BN¹¹⁺ at a bond length of 2, lowest δ state: a lower bound from the local energy, built term by term

An electron moves around two fixed nuclei on the z axis: A, of charge 7, at z = −1, and B, of charge 5, at z = 1. Its distances are a from A and b from B. E is the lowest level with angular momentum 2 about the z axis. In atomic units, without the constant Coulomb energy between A and B,
  H = −∇²/2 + V, with V = −7/a − 5/b.
A large variational calculation gives E ≈ −5.05141 (computed), and the continuum for this symmetry starts at 0. The task is to prove a lower bound without a basis set.

Use the prolate spheroidal coordinates λ = (a + b)/2 and μ = (a − b)/2, and let p = λ² − μ², so that λ ≥ 1, −1 ≤ μ ≤ 1 and V = 2μ/p − 12λ/p. The lowest state is unique and has no nodes beyond those that its symmetry forces, so it is χ times a function of λ and μ, where χ = (x + iy)². As ∇²χ = 0, ∇²(χf) = χΔf, where Δf = ∇²f + 2∇χ·∇f/χ. Then
  |∇λ|² = (λ² − 1)/p, |∇μ|² = (1 − μ²)/p, ∇λ·∇μ = 0, Δλ = 6λ/p, Δμ = −6μ/p.

The local energy of φ = χ exp(−S) is
  W = Hφ/φ = V + ΔS/2 − |∇S|²/2.
For any state ψ of this form, integration by parts gives ⟨ψ|H − W|ψ⟩ = ∫|∇ψ − ψ∇φ/φ|²/2 ≥ 0, so E ≥ inf W (Barta's inequality). Here S must be finite inside the region. It may have cusps, but no kink across a surface, which would add a delta function to W. W is concave in the coefficients of S, so optimizing them is a convex problem with one constraint for each configuration, and only a few constraints are active. Adding a multiple of f to S changes W at the rate Δf/2 − ∇S·∇f. It can raise the best bound by at most its coefficient times the sum of these rates, weighted by the active constraints' Lagrange multipliers. Limits are for ε → 0⁺. Where W diverges, the constraint is that its leading coefficient is not negative, and the rates are those of that coefficient. The rates use the printed coefficients. Multipliers and optimized values are only computed. The multipliers add up to 1, apart from those where W diverges, and negligible ones are left out. “Proved” means that W ≥ the bound, with its denominators cleared, was verified rigorously for all configurations by Bernstein subdivision. Proved bounds are rounded down, and the gaps and their percentages come from the bounds and E as printed.

Start with S = αλ + βμ, for which
  W = −α²(λ² − 1)/(2p) − β²(1 − μ²)/(2p) + 3(α − 4)λ/p + (2 − 3β)μ/p.
With β = 0.67 and α = 4.01, E ≥ −8.1 is proved, which leaves a gap of 3.0 to the computed E.
At the optimum, the active constraints are:
  (1) λ = 3, μ = 1 (on the axis, 2.0 from B): W = −α²/2 + 9α/8 − 3β/8 − 17/4, multiplier 1
  (2) λ = 1, μ = ε − 1 (at A): εW → 3α/2 + 3β/2 − 7, multiplier 1.1
  (3) λ = 1 + ε, μ = 1 (at B): εW → 3α/2 − 3β/2 − 5, multiplier 0.83
Constraint (1) lies on μ = 1, where
  W = −α²/2 + (2 − 3β)/(λ² − 1) + 3(α − 4)λ/(λ² − 1).

Each new term comes from a scan of simple ones, with constants sized from the variational wave function. Every candidate in turn is added, with all the coefficients roughly optimized, and one is picked by how much of the gap it closes, with a penalty for a long Δf. The other candidates shown are sampled afterwards, favouring those that gain, but leaving out any that beat it or nearly tie. Pairs of the candidates shown are tried too, though some may be skipped. A pair is kept only if it looks clearly better than those tried that include the term picked and have no tiny coefficient. The search also tries dropping a term that it added earlier, or changing any constant in it. These tries are reported only when they are adopted.

Round 1. About 50 candidates are tried for a term γf, including these:
  f = μ⁵, Δf = 10(2μ³ − 5μ⁵)/p.
  f = ln(2 − μ), Δf = (6μ/(2 − μ) − (1 − μ²)/(2 − μ)²)/p.
  f = ln(3 + μ), Δf = ((μ² − 1)/(3 + μ)² − 6μ/(3 + μ))/p.
  f = μ³, Δf = 6(μ − 4μ³)/p.
  f = ln(0.5 + μ²), Δf = (2(1 − 7μ²)/(0.5 + μ²) + 4(μ⁴ − μ²)/(0.5 + μ²)²)/p.
  f = λμ, Δf = 0.
With all the coefficients optimized again:
  f | rates at (1), (2), (3) | weighted sum | best γ | bound
  μ⁵ | −1.88, 7.5, −7.5 | 0.15 | no gain (meaning under about 1% of what is left to gain)
  ln(2 − μ) | 0.38, −0.5, 1.5 | 1.1 | 6.4 | −5.12
  ln(3 + μ) | −0.094, 0.75, −0.38 | 0.42 | 14 | −5.30
  μ³ | −1.13, 4.5, −4.5 | 0.085 | no gain
  ln(0.5 + μ²) | −0.5, −2, −2 | −4.4 | −0.85 | −5.41
  λμ | −4.0, 0, 0 | −4 | no gain
Keep ln(2 − μ), so that S = αλ + βμ + γ ln(2 − μ).
With γ = 6.4, β = 4.12 and α = 2.86, E ≥ −5.119 is proved, which leaves a gap of 0.068.
At the optimum, the active constraints are:
  (1) λ = 1.66, μ = −0.61 (1.1 from A): multiplier 0.57
  (2) λ = 1.65, μ = 0.25 (1.4 from B): multiplier 0.43

Round 2. About 50 candidates are tried for a term δf, including these:
  f = ln(5 + λ + μ), Δf = (6(λ − μ)/(5 + λ + μ) + (μ² − λ²)/(5 + λ + μ)²)/p.
  f = 1/(1.5 − μ), Δf = (2(1 − μ²)/(1.5 − μ)³ − 6μ/(1.5 − μ)²)/p.
  f = ln(10 + λ²), Δf = (2(7λ² − 1)/(10 + λ²) + 4(λ² − λ⁴)/(10 + λ²)²)/p.
  f = μ², Δf = 2(1 − 7μ²)/p.
  f = ln(0.5 + λ), Δf = (6λ/(0.5 + λ) − (λ² − 1)/(0.5 + λ)²)/p.
  f = μ⁶, Δf = 6(5μ⁴ − 11μ⁶)/p.
With all the coefficients optimized again:
  f | rates at (1), (2) | weighted sum | best δ | bound
  ln(5 + λ + μ) | 0.038, −0.074 | −0.010 | −2.2 | −5.1057
  1/(1.5 − μ) | 0.10, −0.10 | 0.014 | 0.56 | −5.1102
  ln(10 + λ²) | 0.028, 0.031 | 0.029 | 1.6 | −5.0692
  μ² | −0.14, 0.13 | −0.024 | −0.080 | −5.1158
  ln(0.5 + λ) | −0.087, −0.066 | −0.078 | −0.65 | −5.0685
  μ⁶ | 0.38, 0.018 | 0.22 | 0.0052 | −5.1157
Keep ln(0.5 + λ), so that S = αλ + βμ + γ ln(2 − μ) + δ ln(0.5 + λ).
With δ = −0.65, γ = 6.4, β = 4.109 and α = 3.154, E ≥ −5.0691 is proved, which leaves a gap of 0.018.
At the optimum, the active constraints are:
  (1) λ = 1.79, μ = 0.24 (1.6 from B): multiplier 0.52
  (2) λ = 1.78, μ = −0.61 (1.2 from A): multiplier 0.42
  (3) λ = 1, μ = −0.62 (between A and B, 0.38 from A): multiplier 0.06
Constraint (3) lies on λ = 1, where
  W = (3α + 2δ − 12)/(1 − μ²) + (2 − 3β)μ/(1 − μ²) + 3γμ/((1 − μ²)(2 − μ)) − γ/(2(2 − μ)²) − (β − γ/(2 − μ))²/2.

Round 3. About 40 candidates are tried for a term ηf, including these:
  f = 1/(1.5 − μ).
  f = μ⁵.
  f = ln(5 + λ − μ), Δf = (6(λ + μ)/(5 + λ − μ) + (μ² − λ²)/(5 + λ − μ)²)/p.
  f = ln(0.5 + μ²).
  f = ln(λ² + μ²), Δf = 2(2 + 5λ² + 5μ²)/(λ² + μ²)².
  f = ln(3 + λ² − μ²), Δf = (4(λ² − μ² − λ⁴ + μ⁴)/(3 + λ² − μ²)² − 2(2 − 7λ² − 7μ²)/(3 + λ² − μ²))/p.
  f = μ²/λ, Δf = 2(1/λ − μ²/λ³ − 9μ²/λ)/p.
With all the coefficients optimized again:
  f | rates at (1), (2), (3) | weighted sum | best η | bound
  1/(1.5 − μ) | −0.084, 0.087, 0.41 | 0.017 | 0.56 | −5.0616
  μ⁵ | 0.035, −0.31, −1.4 | −0.20 | −0.0066 | −5.0673
  ln(5 + λ − μ) | −0.0015, −0.090, 0.52 | −0.0074 | no gain
  ln(0.5 + μ²) | 0.11, −0.36, −1.8 | −0.20 | −0.022 | −5.0655
  ln(λ² + μ²) | −0.51, −0.54, 6.1 | −0.13 | no gain
  ln(3 + λ² − μ²) | −0.20, −0.19, 2.8 | −0.016 | −0.033 | −5.0682
  μ²/λ | 0.080, 0.021, −2.6 | −0.11 | no gain
Keep 1/(1.5 − μ), so that S = αλ + βμ + γ ln(2 − μ) + δ ln(0.5 + λ) + η/(1.5 − μ).
With η = 0.56, δ = −0.65, γ = 7.14, β = 4.283 and α = 3.1504, E ≥ −5.062 is proved, which leaves a gap of 0.011.
At the optimum, the active constraints are:
  (1) λ = 1.79, μ = −0.56 (1.2 from A): multiplier 0.67
  (2) λ = 1.77, μ = 0.31 (1.5 from B): multiplier 0.25
  (3) λ = 1, μ = −0.56 (between A and B, 0.44 from A): multiplier 0.04
  (4) λ = 1, μ = 0.3 (between A and B, 0.70 from B): multiplier 0.04
  (5) λ = 1 + ε, μ = 1 (at B): εW → 3α/2 − 3β/2 + 3γ/2 + δ − 6η − 5, multiplier 0.0021

Round 4. About 35 candidates are tried for a term ζf, including these:
  f = μ⁴, Δf = 12(μ² − 3μ⁴)/p.
  f = μ⁶.
  f = ln(0.5 + μ²).
  f = 1/λ², Δf = −6(1/λ⁴ + 1/λ²)/p.
  f = ln(λ² + μ²).
  f = ln(0.1 + μ²), Δf = (2(1 − 7μ²)/(0.1 + μ²) + 4(μ⁴ − μ²)/(0.1 + μ²)²)/p.
With all the coefficients optimized again:
  f | rates at (1), (2), (3), (4), (5) | weighted sum | best ζ | bound
  μ⁴ | 0.31, 0.12, 1.3, 0.38, −6 | 0.29 | 0.013 | −5.0583
  μ⁶ | 0.29, 0.034, 1.2, 0.10, −9 | 0.24 | 0.0068 | −5.0601
  ln(0.5 + μ²) | −0.20, −0.12, −0.85, −0.31, −2 | −0.21 | −0.025 | −5.0570
  1/λ² | 0.34, 0.31, −8.7, −6.6, −3 | −0.31 | −0.0081 | −5.0602
  ln(λ² + μ²) | −0.52, −0.49, 6.4, 6.0, 0 | 0.025 | no gain
  ln(0.1 + μ²) | −0.82, −1.4, −3.5, −4.3, −2.7 | −1.2 | −0.0025 | −5.0590
Keep ln(0.5 + μ²), so that S = αλ + βμ + γ ln(2 − μ) + δ ln(0.5 + λ) + η/(1.5 − μ) + ζ ln(0.5 + μ²).
With ζ = −0.025, η = 0.5, δ = −0.65, γ = 6.67, β = 4.076 and α = 3.148, E ≥ −5.0573 is proved, which leaves a gap of 0.0059.
At the optimum, the active constraints are:
  (1) λ = 1.79, μ = 0.08 (1.7 from B): multiplier 0.64
  (2) λ = 1.79, μ = −0.67 (1.1 from A): multiplier 0.31
  (3) λ = 1, μ = −0.67 (between A and B, 0.33 from A): multiplier 0.05
  (4) λ = 1 + ε, μ = 1 (at B): εW → 3α/2 − 3β/2 + 3γ/2 + δ − 2ζ − 6η − 5, multiplier 0.0034

Round 5. Try other constants in the term 1/(1.5 − μ), written as 1/(1 + k − μ):
  k = 0.1: −5.0643
  k = 0.2: −5.0622
  k = 1: −5.0551
Keep k = 1, so that S = αλ + βμ + γ ln(2 − μ) + δ ln(0.5 + λ) + η/(2 − μ) + ζ ln(0.5 + μ²).
With ζ = −0.04, η = 3.4, δ = −0.65, γ = 8.5, β = 4.3734 and α = 3.147, E ≥ −5.0554 is proved, which leaves a gap of 0.0040.
At the optimum, the active constraints are:
  (1) λ = 1.79, μ = −0.66 (1.1 from A): multiplier 0.5006
  (2) λ = 1.78, μ = −0.14 (1.6 from A): multiplier 0.28
  (3) λ = 1.79, μ = 0.52 (1.3 from B): multiplier 0.13
  (4) λ = 1, μ = −0.14 (between A and B, 0.86 from A): multiplier 0.08
  (5) λ = 1, μ = −0.65 (between A and B, 0.35 from A): multiplier 0.009
  (6) λ = 1, μ = 0.5 (between A and B, 0.50 from B): multiplier 0.0004

Round 6. About 35 candidates are tried for a term κf, including these:
  f = 1/λ, Δf = −2(1/λ³ + 2/λ)/p.
  f = μ/λ, Δf = −2(μ/λ³ + 5μ/λ)/p.
  f = μ³.
  f = λ², Δf = 2(7λ² − 1)/p. It makes ε²W → −2κ² at λ = 1/ε + 1, μ = 0, so κ = 0.
  f = μ⁴.
With all the coefficients optimized again:
  f | rates at (1), (2), (3), (4), (5), (6) | weighted sum | best κ | bound
  1/λ | 0.24, 0.21, 0.23, −3.1, −5.2, −4 | −0.088 | −0.024 | −5.0537
  μ/λ | 0.043, −0.16, −0.19, −0.31, 5.0, −4.2 | −0.029 | no gain
  μ³ | 0.074, −0.14, −0.069, −0.46, 0.17, −0.12 | −0.046 | −0.029 | −5.0539
  μ⁴ | 0.11, 0.039, 0.086, 0.13, 0.70, 0.42 | 0.094 | 0.0093 | −5.0543
Keep 1/λ, so that S = αλ + βμ + γ ln(2 − μ) + δ ln(0.5 + λ) + η/(2 − μ) + ζ ln(0.5 + μ²) + κ/λ.
With κ = −0.025, ζ = −0.04, η = 3.4, δ = −0.72, γ = 8.5, β = 4.3733 and α = 3.17, E ≥ −5.0538 is proved, which leaves a gap of 0.0024.
At the optimum, the active constraints are:
  (1) λ = 1.36, μ = −0.14 (1.2 from A): multiplier 0.22
  (2) λ = 2.04, μ = −0.65 (1.4 from A): multiplier 0.22
  (3) λ = 2.04, μ = −0.14 (1.9 from A): multiplier 0.19
  (4) λ = 1.34, μ = −0.66 (0.68 from A): multiplier 0.19
  (5) λ = 2.05, μ = 0.52 (1.5 from B): multiplier 0.18

Round 7. About 30 candidates are tried for a term νf, including these:
  f = ln(λ² + μ²).
  f = μ³.
  f = 1/(1.2 + μ), Δf = (6μ/(1.2 + μ)² + 2(1 − μ²)/(1.2 + μ)³)/p.
  f = μ⁵.
  f = 1/(1.5 + μ), Δf = (6μ/(1.5 + μ)² + 2(1 − μ²)/(1.5 + μ)³)/p.
  f = ln(5 + λ − μ).
With all the coefficients optimized again:
  f | rates at (1), (2), (3), (4), (5) | weighted sum | best ν | bound
  ln(λ² + μ²) | 1.45, −0.916, −0.826, 1.10, −0.948 | −0.0011 | no gain
  μ³ | −0.25, 0.026, −0.11, 0.15, −0.052 | −0.051 | −0.028 | −5.05247
  1/(1.2 + μ) | 0.80, 0.075, 0.35, 0.083, 0.18 | 0.31 | 0.00085 | −5.05342
  μ⁵ | −0.015, −0.19, −0.0068, −0.49, 0.11 | −0.12 | −0.0048 | −5.05316
  1/(1.5 + μ) | 0.43, −0.11, 0.19, −0.35, 0.13 | 0.063 | 0.0086 | −5.05314
  ln(5 + λ − μ) | 0.192, −0.147, −0.0871, 0.0724, −0.0687 | −0.0053 | no gain
Keep μ³, so that S = αλ + βμ + γ ln(2 − μ) + δ ln(0.5 + λ) + η/(2 − μ) + ζ ln(0.5 + μ²) + κ/λ + νμ³.
With ν = −0.03, κ = −0.024, ζ = −0.0174, η = 4.964, δ = −0.718, γ = 10.411, β = 4.9393 and α = 3.1688, E ≥ −5.05252 is proved, which leaves a gap of 0.0011.

In all, S = 3.1688λ + 4.9393μ + 10.411 ln(2 − μ) − 0.718 ln(0.5 + λ) + 4.964/(2 − μ) − 0.0174 ln(0.5 + μ²) − 0.024/λ − 0.03μ³
gives E ≥ −5.05252. The gap is 0.036% of the first one, and 0.022% of the binding energy. Optimized, all the terms give −5.05247, and leaving out one that was added earlier would give:
  without ln(2 − μ): −5.0606
  without ln(0.5 + λ): −5.0707
  without 1/(2 − μ): −5.0567
  without ln(0.5 + μ²): −5.0543
  without 1/λ: −5.0539